Casimir inequalities for the spin-(3/2, 5/2) Heisenberg sawtooth chain

Each cell n ∈ ℤ has spins aₙ and bₙ of lengths 3/2 and 5/2 (ħ = 1), and

H = Σₙ [2 (aₙ·bₙ + bₙ·aₙ₊₁) + aₙ·aₙ₊₁].

Bound the ground-state energy per cell, e, in exact rationals by adding angular momenta.

Bounds and percentage ranges are rounded outwards (lower ends down, upper ends up), but a fraction's decimal after ≈ is rounded to the nearest. The gap and percentages come from the printed bounds.

Averaged over n, let x = ⟨aₙ·bₙ + bₙ·aₙ₊₁⟩/2 and y = ⟨aₙ·aₙ₊₁⟩, so that e = 4x + y. A block here is two groups of spins, with one coupling inside each and one between them. The pairs in a group of total length A add up to [A(A + 1) − Σs(s + 1)]/2, and groups of lengths A ≥ B have a scalar product in [−B(A + 1), AB]. A block's lowest level, averaged over its images under the lattice's symmetries, is a linear inequality on the means, and a linear program combines these.

Single bonds give x ≥ −21/4 and y ≥ −15/4, so e ≥ −21 − 15/4 = −99/4 = −24.75.

Blocks of three spins:
- a₂·(b₁ + b₂) ≥ −3/2×(5 + 1), so x ≥ −9/2 (the last optimum had −21/4).
- (a₁ + b₁ + a₂)² ≥ 3/4 (spin ½ or more) puts its three pairs' sum at or above (3/4 − 2×15/4 − 35/4)/2, so 2x + y ≥ −31/4 (was −57/4).
Then e = 2x + (2x + y) ≥ −9 − 31/4 = −67/4 = −16.75. An optimal point is x = −9/2, y = 5/4. Such blocks of four, five or six gain nothing in x and y alone.

Bring in the uncoupled p = ⟨bₙ·bₙ₊₁⟩ and q = ⟨aₙ·bₙ₊₁ + bₙ·aₙ₊₂⟩/2, which must cancel in the end:
- With a₁ + b₁ + b₂ of length ½, 3/2, 5/2, 7/2, 9/2, 11/2 or 13/2, 3 a₂·(a₁ + b₁ + b₂) + a₁·b₁ + a₁·b₂ + b₁·b₂ is at least −14, −20, −22, −23, −23, −22 or −20, so 7x + 3y + p + q ≥ −23.
- With a₁ + b₁ of length 1, 2, 3 or 4, −4 b₂·(a₁ + b₁) + 5 a₁·b₁ is at least −10 − 105/4 = −145/4, −20 − 65/4 = −145/4, −30 − 5/4 = −125/4 or −40 + 75/4 = −85/4, so 5x − 4p − 4q ≥ −145/4.
Then e = (5/4)x + (1/3)(7x + 3y + p + q) + (1/12)(5x − 4p − 4q) ≥ −45/8 − 23/3 − 145/48 = −261/16 = −16.3125. An optimal point is x = −9/2, y = 27/16, p = 25/4, q = −45/16.

Bring in the uncoupled r = ⟨bₙ·bₙ₊₂⟩ and t = ⟨aₙ·bₙ₊₂ + bₙ·aₙ₊₃⟩/2, which must cancel in the end:
- With a₁ + b₁ + a₂ + b₂ of length 0, 1, 2, 3, 4, 5, 6, 7 or 8, −6 b₃·(a₁ + b₁ + a₂ + b₂) + 5 (a₁·b₁ + a₁·a₂ + a₁·b₂ + b₁·a₂ + b₁·b₂ + a₂·b₂) is at least −125/2, −145/2, −155/2, −155/2, −145/2, −125/2, −95/2, −55/2 or −5/2, so 15x + 5y − p − q − 6r − 6t ≥ −155/2.
- With b₁ + b₂ of length 0, 1, 2, 3, 4 or 5, 10 a₂·(b₁ + b₂) + 3 b₁·b₂ is at least −105/4, −193/4, −249/4, −273/4, −285/4 or −285/4, so 20x + 3p ≥ −285/4.
- With a₁ + b₁ + b₃ of length ½, 3/2, 5/2, 7/2, 9/2, 11/2 or 13/2, −9 b₂·(a₁ + b₁ + b₃) + 5 (a₁·b₁ + a₁·b₃ + b₁·b₃) is at least −125/2, −155/2, −175/2, −185/2, −185/2, −175/2 or −155/2, so 5x − 18p − 9q + 5r + 5t ≥ −185/2.
Then e = (233/774)(7x + 3y + p + q) + (5/258)(15x + 5y − p − q − 6r − 6t) + (3/43)(20x + 3p) + (7/387)(5x − 4p − 4q) + (1/43)(5x − 18p − 9q + 5r + 5t) ≥ −5359/774 − 775/516 − 855/172 − 1015/1548 − 185/86 = −2787/172 ≈ −16.2035. An optimal point is x = −759/172, y = 249/172, p = 975/172, q = −365/172, r = 845/172, t = −415/172.

All two-group blocks of up to six among seven consecutive spins (ordered a₁, b₁, a₂, …), with 9 unknowns, give e ≥ −16.2011 from 7 inequalities, a separate certificate that is not printed. The uncoupled p, q, r and t were picked with hindsight, by trying subsets of the means in this program's certificate.

From above, take products of blocks in which two groups at full length are coupled to their least total spin. The projection theorem gives the moments, and a bond between blocks has their product. Periods of 1, 2, 3 and 4 cells were searched.
- Single spins, repeated every cell: point a₁ up and b₁ down. Then x = −15/4 and y = 9/4, so e ≤ −51/4 = −12.75.
- Pairs: nothing lower was found.
- Up to five spins, repeated every two cells: couple b₁ + b₂ (spin 5) with a₂ to total spin 7/2, pointing down, so that, for example, ⟨b₁·a₂⟩ = −9/2, ⟨bᶻ₁⟩ = −7/3 and ⟨aᶻ₂⟩ = 7/6; point a₁ up. Then x = (−2×7/2 − 2×9/2)/4 = −4 and y = 7/4, so e ≤ −57/4 = −14.25.

Numerically, weighted clusters of 6 spins certify e ≥ −15.822 (0.3 s for the best cluster tried), and a matrix-product state of bond dimension 32 certifies e ≤ −15.716 (0.9 s). The gap between the rational bounds −16.2011 (from all two-group blocks) and −57/4 is 1.95, about 12% of |e| ≈ 15.716. By the numerical bounds, the rational lower bound's own error is 19 to 25% of that gap.

The matrix-product state has x = −4.3747, y = 1.7824, p = 5.4550, q = −2.6189, r = 4.5629 and t = −2.3328 (uncertified). Its excess over −2787/172 is the sum of each inequality's slack times its multiplier:

inequality | slack | multiplier | product
7x + 3y + p + q ≥ −23 | 0.5604 | 233/774 | 0.1687
15x + 5y − p − q − 6r − 6t ≥ −155/2 | 4.5748 | 5/258 | 0.0887
20x + 3p ≥ −285/4 | 0.1210 | 3/43 | 0.0084
5x − 4p − 4q ≥ −145/4 | 3.0321 | 7/387 | 0.0548
5x − 18p − 9q + 5r + 5t ≥ −185/2 | 7.1571 | 1/43 | 0.1664

These products, from the rounded means, add up to 0.4870.

With coupling J on the y bonds, e = 4x + Jy. Keep to coupled pairs. Other blocks then matter too:
- With a₁ + a₂ of length 0, 1, 2 or 3, 4 b₁·(a₁ + a₂) + 7 a₁·a₂ is at least 0 − 105/4 = −105/4, −14 − 77/4 = −133/4, −28 − 21/4 = −133/4 or −40 + 63/4 = −97/4, so 8x + 7y ≥ −133/4.
- With a₁ + a₂ of length 0, 1, 2 or 3, 2 b₁·(a₁ + a₂) + 7 a₁·a₂ is at least 0 − 105/4 = −105/4, −7 − 77/4 = −105/4, −14 − 21/4 = −77/4 or −20 + 63/4 = −17/4, so 4x + 7y ≥ −105/4.
- a₂·(a₁ + a₃) ≥ −3/2×(3 + 1), so y ≥ −3.

J | optimal x, y | e ≥
0 to 2 | −9/2, 5/4 | −18 + (5/4)J
2 to 7/2 | −7/2, −3/4 | −14 − (3/4)J
7/2 to 7 | −7/4, −11/4 | −7 − (11/4)J
7 to 8 | −21/16, −3 | −21/4 − 3J